A one-dimensional mixture of two Bose gases and one Fermi gas with contact repulsion

Spinless particles fill an infinite line, with ħ = 1, total density 1 and pair potentials λc δ(x − x′). We bound the ground-state energy per particle, E, at λ = 0.05, 0.1, 0.5 and 2.

Species | Density | Mass | c with A | c with B | c with C
A (boson) | 0.2 | 1 | 6 | 3 | 0
B (boson) | 0.7 | 1 | 3 | 4 | 3
C (fermion) | 0.1 | 1 | 0 | 3 | –

Bounds on E and e(γ) are rounded outwards (lower ones down, upper ones up). Gaps come from the printed numbers.

A Lieb–Liniger gas of density n, inverse mass μ and coupling g has the energy density μn³e(γ)/2, with γ = g/(μn). Here e rises from γ at weak coupling to π²/3, and is enclosed from its integral equation, at the unrounded γ. The lowest state of any symmetry is bosonic, so this is a lower bound for any set of species that share μ and g. Split H into such pieces, where the μ's of those that hold a species add to at most its 1/mass, and the g's of those that hold a pair to at most its λc. The pieces' energies add to a lower bound. Like fermions never meet, so their coupling counts as ∞.

λ | Piece | n | μ | g | γ | e(γ) ≥ | Energy
0.05 | AB | 0.9 | 0.76 | 0.15 | 0.219 | 0.1788 | 0.04953
0.05 | BC | 0.8 | 0.24 | 0.05 | 0.260 | 0.2083 | 0.01280
0.05 | A | 0.2 | 0.24 | 0.15 | 3.13 | 1.384 | 0.00133
0.05 | C | 0.1 | 0.76 | ∞ | ∞ | 3.289 | 0.00125
So E ≥ 0.0649. Unused coupling: BC 0.1.
0.1 | AB | 0.9 | 0.74 | 0.3 | 0.450 | 0.33516 | 0.090403
0.1 | BC | 0.8 | 0.256 | 0.1 | 0.488 | 0.35876 | 0.023512
0.1 | A | 0.2 | 0.26 | 0.3 | 5.77 | 1.8865 | 0.001962
0.1 | C | 0.1 | 0.744 | ∞ | ∞ | 3.2898 | 0.001224
So E ≥ 0.1171. Unused coupling: BC 0.2.
0.5 | AB | 0.9 | 0.77 | 1.5 | 2.16 | 1.106 | 0.3104
0.5 | BC | 0.8 | 0.23 | 0.5 | 2.72 | 1.275 | 0.0751
0.5 | A | 0.2 | 0.23 | 1.5 | 32.6 | 2.922 | 0.0027
0.5 | C | 0.1 | 0.77 | ∞ | ∞ | 3.289 | 0.0013
So E ≥ 0.389. Unused coupling: BC 1.
2 | AB | 0.9 | 0.83 | 6 | 8.03 | 2.149 | 0.6501
2 | BC | 0.8 | 0.169 | 2 | 14.8 | 2.563 | 0.1109
2 | A | 0.2 | 0.17 | 6 | 176 | 3.216 | 0.0022
2 | C | 0.1 | 0.831 | ∞ | ∞ | 3.289 | 0.0014
So E ≥ 0.764. Unused coupling: BC 4.

From above, a group of species shares one Lieb–Liniger wavefunction, with μ averaged over its particles and g over its pairs. Groups that overlap are independent, and add the mean field λc n n′ for each two of their species. Separate domains divide the line; n is then the density inside one, and its energy is weighted by its share.

λ | Group | Domain (share) | n | μ | g | γ | e(γ) ≤ | Energy
0.05 | AB | 1 (1) | 0.9 | 1 | 76/405 | 0.209 | 0.1710 | 0.06233
0.05 | C | 1 (1) | 0.1 | 1 | ∞ | ∞ | 3.290 | 0.00165
Mean field adds 0.01050, so E ≤ 0.0745.
0.1 | AB | 1 (1) | 0.9 | 1 | 152/405 | 0.417 | 0.3139 | 0.11442
0.1 | C | 1 (1) | 0.1 | 1 | ∞ | ∞ | 3.290 | 0.00165
Mean field adds 0.02100, so E ≤ 0.1371.
0.5 | A | 1 (0.27) | 20/27 | 1 | 3 | 4.05 | 1.595 | 0.0875
0.5 | C | 1 (0.27) | 10/27 | 1 | ∞ | ∞ | 3.290 | 0.0226
0.5 | B | 2 (0.73) | 70/73 | 1 | 2 | 2.09 | 1.080 | 0.3476
So E ≤ 0.458.
2 | A | 1 (0.24) | 5/6 | 1 | 12 | 14.4 | 2.549 | 0.1770
2 | C | 1 (0.24) | 5/12 | 1 | ∞ | ∞ | 3.290 | 0.0286
2 | B | 2 (0.76) | 35/38 | 1 | 8 | 8.69 | 2.209 | 0.6559
So E ≤ 0.862.

Method | λ = 0.05 | λ = 0.1 | λ = 0.5 | λ = 2
E ≥, pieces of one species (0.03 s per λ) | 0.0438 | 0.0771 | 0.237 | 0.426
E ≥, pieces of up to two species (0.05 s) | 0.0649 | 0.1171 | 0.389 | 0.764
E ≥, pieces of up to three species (0.05 s) | 0.0649 | 0.1171 | 0.389 | 0.764
E ≤, all independent | 0.0754 | 0.1403 | 0.553 | 1.687
E ≤, one group | 1.6450 | 1.6450 | 1.645 | 1.645
E ≤, all apart | 0.1241 | 0.2076 | 0.614 | 1.146
E ≤, best grouping | 0.0745 | 0.1371 | 0.458 | 0.862
best gap/upper bound | 13% | 15% | 15% | 11%